A two-dimensional donor with mass ratio 20, odd in x: a lower bound from the local energy, built term by term

An electron moves in the xz plane at distance r from a charge 1 fixed at the origin, and at distance ρ from the z axis. Its mass is 20 along z and 1 across, so throughout, the z terms of ∇² and of products of gradients are divided by 20. E is the lowest level that is odd in x. In the crystal's effective atomic units
  H = −∇²/2 + V, with V = −1/r.
A large variational calculation gives E ≈ −0.370778 (computed), and the continuum for this symmetry starts at 0. The task is to prove a lower bound without a basis set.

The configurations are 0 ≤ ρ ≤ r. The lowest state is unique and has no nodes beyond those that its symmetry forces, so it is χ times a function of r and ρ², where χ = x. As ∇²χ = 0, ∇²(χf) = χΔf, where Δf = ∇²f + 2∇χ·∇f/χ. Then, off the axis,
  |∇r|² = 1/20 + 19ρ²/(20r²), |∇ρ|² = 1, ∇r·∇ρ = ρ/r, Δr = 3/r − 19ρ²/(20r³), Δρ = 2/ρ.

The local energy of φ = χ exp(−S) is
  W = Hφ/φ = V + ΔS/2 − |∇S|²/2.
For any state ψ of this form, integration by parts gives ⟨ψ|H − W|ψ⟩ = ∫|∇ψ − ψ∇φ/φ|²/2 ≥ 0, so E ≥ inf W (Barta's inequality). Here S must be finite inside the region. It may have cusps, but no kink across a line, which would add a delta function to W. W is concave in the coefficients of S, so optimizing them is a convex problem with one constraint for each configuration, and only a few constraints are active. Adding a multiple of f to S changes W at the rate Δf/2 − ∇S·∇f. It can raise the best bound by at most its coefficient times the sum of these rates, weighted by the active constraints' Lagrange multipliers. Limits are for ε → 0⁺. Where W diverges, the constraint is that its leading coefficient is not negative, and the rates are those of that coefficient. The rates use the printed coefficients. Multipliers and optimized values are only computed. The multipliers add up to 1, apart from those where W diverges, and negligible ones are left out. “Proved” means that W ≥ the bound, with its denominators cleared, was verified rigorously for all configurations by Bernstein subdivision. Proved bounds are rounded down, and the gaps and their percentages come from the bounds and E as printed.

Start with S = αr, for which
  W = (3α − 2)/(2r) − 19αρ²/(40r³) − α²/40 − 19α²ρ²/(40r²).
With α = 0.98, E ≥ −0.481 is proved, which leaves a gap of 0.11 to the computed E.
At the optimum, the active constraints are:
  (1) r = 1/ε, ρ = 1/ε (far away, perpendicular to the axis): W → −α²/2, multiplier 0.52
  (2) r = 0.5, ρ = 0.5 (perpendicular to the axis): W = −α²/2 + 41α/20 − 2, multiplier 0.48
Constraint (2) lies on r = ρ, where
  W = (41α − 40)/(40ρ) − α²/2.

Each new term comes from a scan of simple ones, with constants sized from the variational wave function. Every candidate in turn is added, with all the coefficients roughly optimized, and one is picked by how much of the gap it closes, with a penalty for a long Δf. The other candidates shown are sampled afterwards, favouring those that gain, but leaving out any that beat it or nearly tie. Pairs of the candidates shown are tried too, though some may be skipped. A pair is kept only if it looks clearly better than those tried that include the term picked and have no tiny coefficient. The search also tries dropping a term that it added earlier, or changing any constant in it. These tries are reported only when they are adopted.

Round 1. About 40 candidates are tried for a term βf, including these:
  f = ln(5 + r²), Δf = 61/(10(5 + r²)) − r²/(5(5 + r²)²) − 19ρ²/(5(5 + r²)²).
  f = ρ⁶/r⁵, Δf = 42ρ⁴/r⁵ − 147ρ⁶/(2r⁷) + 133ρ⁸/(4r⁹).
  f = ρ²/r, Δf = 6/r − 69ρ²/(10r³) + 57ρ⁴/(20r⁵).
  f = r²ρ²/(10 + r²), Δf = (600r² + 1410ρ² + 120r⁴ + 137r²ρ² − 76ρ⁴ + 6r⁶)/(10 + r²)³. It makes ε²W → −2β² at r = 1/ε, ρ = 1/ε, so β = 0.
With all the coefficients optimized again:
  f | rates at (1), (2) | weighted sum | best β | bound
  ln(5 + r²) | 0, 0.38 | 0.18 | no gain (meaning under about 1% of what is left to gain)
  ρ⁶/r⁵ | −0.98, 0.77 | −0.14 | −0.19 | −0.449
  ρ²/r | −0.98, 0.97 | −0.044 | −0.29 | −0.462
Keep ρ⁶/r⁵, so that S = αr + βρ⁶/r⁵.
With β = −0.19 and α = 1.14, E ≥ −0.452 is proved, which leaves a gap of 0.081.
At the optimum, the active constraints are:
  (1) r = 0.91, ρ = 0.91 (perpendicular to the axis): W = −α²/2 − αβ − β²/2 + 205α/182 + 25β/26 − 100/91, multiplier 0.57
  (2) r = 1/ε, ρ = 1/ε (far away, perpendicular to the axis): W → −α²/2 − αβ − β²/2, multiplier 0.43
  (3) r = 1.13ε, ρ = ε (at the origin, at 62° to the axis): the coefficient of 1/ε in W, multiplier 0.3

Round 2. About 40 candidates are tried for a term γf, including these:
  f = ρ²/r.
  f = ρ², Δf = 6. It makes ε²W → −2γ² at r = 1/ε, ρ = 1/ε, so γ = 0.
  f = r²/(0.5 + r), Δf = (61r + 180r² − 57ρ² + 120r³ − 38rρ²)/(5r(1 + 2r)³).
  f = ρ⁴/(r³(0.5 + r)), Δf = 20ρ²/(r³(0.5 + r)) − 162ρ⁴/(5r⁵(0.5 + r)) + 57ρ⁶/(4r⁷(0.5 + r)) − 107ρ⁴/(10r⁴(0.5 + r)²) + 133ρ⁶/(20r⁶(0.5 + r)²) + ρ⁴/(10r³(0.5 + r)³) + 19ρ⁶/(10r⁵(0.5 + r)³).
  f = ln(10 + r²), Δf = 61/(10(10 + r²)) − r²/(5(10 + r²)²) − 19ρ²/(5(10 + r²)²).
With all the coefficients optimized again:
  f | rates at (1), (2), (3) | weighted sum | best γ | bound
  ρ²/r | 0.121, −0.95, 1.04 | −0.028 | −0.36 | −0.444
  r²/(0.5 + r) | 0.24, −0.95, 0 | −0.27 | −0.16 | −0.437
  ρ⁴/(r³(0.5 + r)) | −0.21, 0, 2.3 | 0.57 | 0.078 | −0.435
  ln(10 + r²) | 0.11, 0, 0 | 0.063 | no gain
Keep ρ⁴/(r³(0.5 + r)), so that S = αr + βρ⁶/r⁵ + γρ⁴/(r³(0.5 + r)).
With γ = 0.08, β = −0.4 and α = 1.33, E ≥ −0.438 is proved, which leaves a gap of 0.067.
At the optimum, the active constraints are:
  (1) r = 1.15, ρ = 1.15 (perpendicular to the axis): multiplier 0.73
  (2) r = 1/ε, ρ = 1/ε (far away, perpendicular to the axis): W → −α²/2 − αβ − β²/2, multiplier 0.17
  (3) r = 0.42, ρ = 0.362 (at 60° to the axis): multiplier 0.1

Round 3. About 40 candidates are tried for a term δf, including these:
  f = ln(5 + r²).
  f = r/(2 + ρ²), Δf = 3/(r(2 + ρ²)) − 19ρ²/(20r³(2 + ρ²)) − 6r/(2 + ρ²)² − 4ρ²/(r(2 + ρ²)²) + 8rρ²/(2 + ρ²)³. It makes ε²W → −128δ²/6561 at r = 1/ε + 0.5, ρ = 0.5, so δ = 0.
  f = r²/(0.5 + r).
  f = ρ²/r.
  f = ln(10 + r²).
With all the coefficients optimized again:
  f | rates at (1), (2), (3) | weighted sum | best δ | bound
  ln(5 + r²) | 0.073, 0, 0.46 | 0.099 | 0.034 | −0.434
  r²/(0.5 + r) | 0.00717, −0.93, 1.67 | 0.014 | 0.15 | −0.434
  ρ²/r | −0.0969, −0.93, 2.07 | −0.022 | −0.62 | −0.421
  ln(10 + r²) | 0.057, 0, 0.24 | 0.066 | no gain
Keep ρ²/r, so that S = αr + βρ⁶/r⁵ + γρ⁴/(r³(0.5 + r)) + δρ²/r.
With δ = −0.6, γ = 0.13, β = −0.36 and α = 1.88, E ≥ −0.424 is proved, which leaves a gap of 0.053.
The search went further, but those steps are left out, as each gained little or was not proved.

In all, S = 1.88r − 0.36ρ⁶/r⁵ + 0.13ρ⁴/(r³(0.5 + r)) − 0.6ρ²/r
gives E ≥ −0.424. The gap is 48% of the first one, and 14% of the binding energy. Optimized, all the terms give −0.421, and leaving out one that was added earlier would give:
  without ρ⁶/r⁵: −0.462
  without ρ⁴/(r³(0.5 + r)): −0.444